Quantum bond vibrations in a C₁₃H₉ skeleton with two five-membered rings and one seven-membered ring

In a Su–Schrieffer–Heeger model without Coulomb terms, 13 π electrons in all, each of spin ½, move on 13 carbon atoms, bonded along 1–2–3–4–5–1, 2–8–7–6–3, 6–13–12–11–10–9–7. The one-electron matrix h has −t on each of the 15 bonds, and each t is the coordinate of its own untruncated oscillator, with the potential (t − 1)²/κ and the quantum ω. In units of an unstrained bond's hopping, κ = 1 and ω = 0.2. Enclose the ground energy E, counted from the free oscillators' zero-point energy.

Bounds are rounded outwards (lower ones down, upper ones up), and both terms of a bond's energy are rounded so as to lower it. The tables' gaps come from the printed numbers.

At t = 1, det(x + h) = x¹³ − 15x¹¹ + 84x⁹ − 4x⁸ − 220x⁷ + 26x⁶ + 271x⁵ − 48x⁴ − 134x³ + 22x² + 20x − 2. The occupied Hückel levels are −2.476, −1.893, −1.450, −1.342, −0.928, −0.571, −0.096, the last singly, which before rounding give −17.418. A Lewis structure that doubles 1–5, 3–4, 6–13, 7–8, 9–10, 11–12, at t = 2, gives E ≤ −6·3 = −18.

At any geometry the electrons' energy is at least −tr|X|, with X = h − μ, and tr|X| ≤ tr(A + XA⁻¹X)/2 for every matrix A > 0. That is quadratic in the t's, so H lies above a set of softened harmonic oscillators. For μ = 0 and a diagonal A, each atom adds −A/2. A bond gains −ct², with c the mean of 1/A on its two atoms, and its ground energy is −c/(1 − κc) + (ω/2)(√(1 − κc) − 1).
A = 2.5, as in McClelland's bound, gives E ≥ −13·1.25 − 15(0.6667 + 0.0226) = −26.5895. Better, take A = 2.4 on the nine atoms with two bonds and 2.8 on the four atoms with three bonds:
six bonds of type 2–2: c = 5/12, 1 − κc = 7/12, energy −0.7143 − 0.0237
six bonds of type 2–3: c = 65/168, 1 − κc = 103/168, energy −0.6311 − 0.0217
three bonds of type 3–3: c = 5/14, 1 − κc = 9/14, energy −0.5556 − 0.0199
So E ≥ −(9·2.4 + 4·2.8)/2 − 6·0.738 − 6·0.6528 − 3·0.5755 = −26.4713.

From above, relaxing the bonds to t = 1 + κp, with p the bond order, moves the levels to −3.82, −3.06, −2.34, −2.17, −1.46, −0.97, −0.12, at an elastic cost of 5.176. From the unrounded levels, that determinant gives E ≤ −22.566, and mixing in states with one phonon and one electron–hole pair gives E ≤ −22.700 (20 ms). The tables give upper minus lower bound relative to the upper bound's gain over Hückel, here 5.282. The choice A = |X|, with μ at the Fermi level, makes the inequality exact at one geometry, but here μ lies on the half-filled level, so |X| is singular. The first two rows are worked above, and the last bound is a separate certificate with a full matrix A.
A | E ≥ | gap
a number | −26.5895 | 74%
by number of bonds | −26.4713 | 71%
optimized (10 ms) | −23.455 | 14%

The optimized A leaves frequencies of 0.29, 0.37, 0.43, 0.45, 0.49, 0.52, 0.58, 0.62, 0.63, 0.70, 0.71, 0.74, 0.75, 0.78, 0.80 times ω. Against the determinant it loses 0.889, 31% of that in the potential's minimum and 69% in zero-point energy, while the phonon admixture gains 0.134. Uncertified:
bonds | relaxed t | mean t in the lower bound
1–2 | 1.46 | 1.48
1–5 | 1.74 | 1.69
2–3 | 1.48 | 1.46
2–8 | 1.62 | 1.59
3–4 | 1.64 | 1.60
3–6 | 1.43 | 1.44
4–5 | 1.56 | 1.58
6–7 | 1.41 | 1.40
6–13 | 1.67 | 1.63
7–8 | 1.56 | 1.56
7–9 | 1.58 | 1.55
9–10 | 1.68 | 1.67
10–11 | 1.60 | 1.59
11–12 | 1.67 | 1.65
12–13 | 1.60 | 1.61

one change | range of relaxed t | E ≥, optimized A | E ≤ | gap
ω = 0.03 | as above | −22.892 | −22.589 | 5.9%
ω = 0.3 | as above | −23.750 | −22.757 | 19%
ω = 0.5 | as above | −24.294 | −22.857 | 26%
ω = 1 | as above | −25.503 | −23.054 | 43%
κ = 0.1 | 1.04 to 1.07 | −18.100 | −17.951 | 28%
κ = 0.2 | 1.09 to 1.14 | −18.718 | −18.483 | 22%
κ = 0.3 | 1.13 to 1.21 | −19.324 | −19.013 | 19%
κ = 1.2 | 1.48 to 1.91 | −24.625 | −23.752 | 14%
κ = 1.5 | 1.56 to 2.18 | −26.387 | −25.333 | 13%